Temple's inequality by Wick ordering in two dimensions

(a) A particle in two dimensions has H = −∇² + V with V = x²y²/5 + y⁴/4 + x² + y² (ħ²/2m = 1). E₀ is its lowest energy. Enclose E₀ from the mean and variance of H in a Gaussian.
(b) As in (a), with V = x²y²/2 + y⁴/4 + x² + y².
(c) As in (a), with V = x²y² + y⁴/4 + x² + y².

Bounds are rounded outwards (lower ones down, upper ones up), and energy variances are rounded up. Gaps and percentages come from the rounded numbers as printed.

(a) The ground state is unchanged by every reversal of coordinates that keeps V; let E₁ be the next such level. With V₀ = x² + y²,
  V − V₀ = y⁴/4 + x²y²/5
V₀'s first such excited state is the one that grows as x² times its Gaussian, at 1 + 1 + 2 + 2 = 6, so E₁ ≥ 6 = ρ. If E₁ ≥ ρ, then (H − E₀)(H − ρ) ≥ 0, so a state of mean energy η < ρ and variance σ² gives Temple's bounds η − σ²/(ρ − η) ≤ E₀ ≤ η.

If a Gaussian φ² gives x the variance α, the Wick powers :x²: = x² − α, :x³: = x³ − 3αx and :x⁴: = x⁴ − 6αx² + 3α² are orthogonal, with ⟨(:xⁿ:)²⟩ = n!αⁿ. Mixed powers are their products. In them, the constant term of Hφ/φ is η and the rest gives σ².

Take φ = e^(−x²/2 − 3y²/4), with variances (1/2, 1/3). Then
  Hφ/φ = x²y²/5 + y⁴/4 − 5y²/4 + 5/2
    = (1/5):x²y²: + (1/4):y⁴: + (1/15):x²: − (13/20):y²: + 11/5
  σ² = (1/5)²(1/9) + (1/4)²(8/27) + (1/15)²(1/2) + (13/20)²(2/9) ≤ 0.12
with 78% of that from :y²:. So η = 11/5 and E₀ ≥ 11/5 − 0.12/(6 − 11/5) = 206/95 > 2.1684.

Take φ = e^(−x²/2 − 2y²/3), with variances (1/2, 3/8). Then
  Hφ/φ = x²y²/5 + y⁴/4 − 7y²/9 + 7/3
    = (1/5):x²y²: + (1/4):y⁴: + (3/40):x²: − (83/720):y²: + 8389/3840
  σ² = (1/5)²(9/64) + (1/4)²(243/512) + (3/40)²(1/2) + (83/720)²(9/32) ≤ 0.0419
with 71% of that from :y⁴:. So η = 8389/3840 and E₀ ≥ 8389/3840 − 0.0419/(6 − 8389/3840) > 2.1736.

So 2.1736 ≤ E₀ ≤ 2.1847, a gap of 0.51% of the zero-point energy. Numerically (uncertified) E₀ ≈ 2.18008. On the same scale the lower bounds 2.1684 and 2.1736 miss it by 0.54% and 0.30%, and the upper bounds 2.2000 and 2.1847 by 0.91% and 0.21%.

(b) With V₀ = x² + y²,
  V − V₀ = y⁴/4 + x²y²/2
V₀'s first such excited state is the one that grows as x² times its Gaussian, at 1 + 1 + 2 + 2 = 6, so E₁ ≥ 6 = ρ.

Take φ = e^(−x²/2 − 3y²/4), with variances (1/2, 1/3). Then
  Hφ/φ = x²y²/2 + y⁴/4 − 5y²/4 + 5/2
    = (1/2):x²y²: + (1/4):y⁴: + (1/6):x²: − (1/2):y²: + 9/4
  σ² = (1/2)²(1/9) + (1/4)²(8/27) + (1/6)²(1/2) + (1/2)²(2/9) ≤ 0.116
with 48% of that from :y²:. So η = 9/4 and E₀ ≥ 9/4 − 0.116/(6 − 9/4) = 16643/7500 > 2.2190.

Take φ = e^(−7x²/12 − 2y²/3), with variances (3/7, 3/8). Then
  Hφ/φ = x²y²/2 + y⁴/4 − 13x²/36 − 7y²/9 + 5/2
    = (1/2):x²y²: + (1/4):y⁴: − (25/144):x²: − (1/1008):y²: + 4013/1792
  σ² = (1/2)²(81/784) + (1/4)²(243/512) + (25/144)²(18/49) + (1/1008)²(9/32) ≤ 0.0666
with 45% of that from :y⁴:. So η = 4013/1792 and E₀ ≥ 4013/1792 − 0.0666/(6 − 4013/1792) > 2.2216.

So 2.2216 ≤ E₀ ≤ 2.2394, a gap of 0.80% of the zero-point energy. Numerically (uncertified) E₀ ≈ 2.23199. On the same scale the lower bounds 2.2190 and 2.2216 miss it by 0.58% and 0.47%, and the upper bounds 2.2500 and 2.2394 by 0.81% and 0.33%.

(c) With V₀ = x² + y²,
  V − V₀ = y⁴/4 + x²y²
V₀'s first such excited state is the one that grows as x² times its Gaussian, at 1 + 1 + 2 + 2 = 6, so E₁ ≥ 6 = ρ.

Take φ = e^(−x²/2 − 3y²/4), with variances (1/2, 1/3). Then
  Hφ/φ = x²y² + y⁴/4 − 5y²/4 + 5/2
    = :x²y²: + (1/4):y⁴: + (1/3):x²: − (1/4):y²: + 7/3
  σ² = (1/9) + (1/4)²(8/27) + (1/3)²(1/2) + (1/4)²(2/9) ≤ 0.2
with 56% of that from :x²y²:. So η = 7/3 and E₀ ≥ 7/3 − 0.2/(6 − 7/3) = 376/165 > 2.278.

Take φ = e^(−5x²/8 − 3y²/4), with variances (2/5, 1/3). Then
  Hφ/φ = x²y² + y⁴/4 − 9x²/16 − 5y²/4 + 11/4
    = :x²y²: + (1/4):y⁴: − (11/48):x²: − (7/20):y²: + 93/40
  σ² = (16/225) + (1/4)²(8/27) + (11/48)²(8/25) + (7/20)²(2/9) ≤ 0.134
with 53% of that from :x²y²:. So η = 93/40 and E₀ ≥ 93/40 − 0.134/(6 − 93/40) = 67283/29400 > 2.288.

So 2.288 ≤ E₀ ≤ 2.325, a gap of 1.6% of the zero-point energy. Numerically (uncertified) E₀ ≈ 2.3085. On the same scale the lower bounds 2.278 and 2.288 miss it by 1.3% and 0.89%, and the upper bounds 2.334 and 2.325 by 1.1% and 0.71%.